Local energies of the spin-3/2 XXZ chain with a field along z

Each site n ∈ ℤ has a spin Sₙ of length 3/2 (ħ = 1), and

H = Σₙ [SˣₙSˣₙ₊₁ + SʸₙSʸₙ₊₁ + 1.5 SᶻₙSᶻₙ₊₁ − 3 Sᶻₙ].

Bound the ground-state energy per site, e, by Barta's inequality with Jastrow functions.

Bounds are rounded outwards (lower ones down, upper ones and ⟨H⟩ up), but a fraction's decimal after ≈ is rounded to the nearest. Gaps come from the printed bounds.

Turning S₁, S₃, … by π about z leaves no positive off-diagonal element. The ground state is then nonnegative, so for any ψ > 0, e is an average of the local energy Hψ/ψ per site over configurations, and at least its minimum. For spins of length s and z component m, put ψ = φ Π √binomial(2s, s + m). A step from m to m ± 1 then contributes s ∓ m in place of a square root. Single and double arrows are m = ±½ and ±3/2.

For φ = 1 the local energy is −1.125 on the repeated pattern ⇑, −3.125 on ↑, −0.125 on ↓, 7.875 on ⇓, −5.625 on ⇑↓, −7.875 on ⇑⇓ and −4.625 on ⇑↑⇓, and a search of all patterns finds nothing lower than −7.875.

For φ = Πₙ u^((Sᶻₙ)²), lowering Sᶻₙ and raising Sᶻₙ₊₁ multiplies φ by u^(−2Sᶻₙ + 2Sᶻₙ₊₁ + 2) (with the values before the move).

pattern | local energy | at u = 4/3
⇑ | −1.125 | −1.1250
↑ | −1.125 − 2u² | −4.6806
↓ | 1.875 − 2u² | −1.6806
⇓ | 7.875 | 7.8750
⇑↓ | −2.625 − 3u⁻² | −4.3125
⇑⇓ | −3.375 − 4.5u⁻⁴ | −4.7988

Each piece of the local energy depends on at most two consecutive spins, so a configuration is a path through overlapping words, and the lowest is a cycle. The table shows a few, including the lowest from a search of them all, the pattern ⇑⇓, so e ≥ −2457/512 ≈ −4.7988.

For φ = Πₙ u^(2 SᶻₙSᶻₙ₊₁), lowering Sᶻₙ and raising Sᶻₙ₊₁ multiplies φ by u^(−2Sᶻₙ₋₁ + 2Sᶻₙ − 2Sᶻₙ₊₁ + 2Sᶻₙ₊₂ − 2).

pattern | local energy | at u = 19/23
⇑ | −1.125 | −1.1250
↑ | −1.125 − 2u⁻² | −4.0557
↓ | 1.875 − 2u⁻² | −1.0557
⇓ | 7.875 | 7.8750
⇑⇓ | −3.375 − 4.5u¹⁰ | −4.0410
⇑⇑⇓ | −2.625 − 3u⁴ | −4.0221

With words of four spins, the search finds no cycle below the pattern ↑, so e ≥ −11713/2888 ≈ −4.0557.

A matrix-product state of bond dimension 32 gives e ≤ −3.743. Each row below optimizes one factor for every product of z components of its type, but for the conserved total, whose factor affects only ⟨H⟩ and is tuned for that. The factors printed above were simplified, so a row of the same type can do better. A gap is the distance to −3.743 as a fraction of |e| ≈ 3.743.

products | factors | e ≥ | gap | some lowest patterns | ⟨H⟩ in ψ | time without ⟨H⟩
one site, degree ≤ 2 | 1 | −4.748 | 27% | ↑, ⇑⇓ | −2.820 | 0.01 s
pairs, distance ≤ 1 | 2 | −4.049 | 8.2% | ↑, ⇑⇓, ⇑⇑↓↓ | −3.638 | 0.01 s
pairs, distance ≤ 2 | 3 | −4.049 | 8.2% | ↑, ⇑⇓, ⇑⇑↓↓ | −3.637 | 0.02 s
pairs, distance ≤ 3 | 4 | −4.034 | 7.8% | ↑, ⇑⇑↑⇓↑, ⇑⇑⇓⇑⇓ | not computed | 0.4 s
degree ≤ 4, distance ≤ 1 | 8 | −3.961 | 5.8% | ⇑⇓, ⇑↑↓, ⇑↓↑ | −3.628 | 0.1 s
degree ≤ 4, distance ≤ 2 | 18 | −3.874 | 3.5% | ⇑⇓, ⇑↑⇓↑, ⇑↑⇑↓↓ | −3.633 | 0.7 s

So local energies and that state give −3.874 ≤ e ≤ −3.743. The lower bound comes from the optimized factors of the row “degree ≤ 4, distance ≤ 2”, by a separate certificate that is not printed. For comparison, locally translation-invariant density matrices on four spins give e ≥ −3.834 (0.2 s), a gap of 0.091, which is 1.4 times narrower than the 0.131 of local energies. Altogether, with those density matrices, −3.834 ≤ e ≤ −3.743.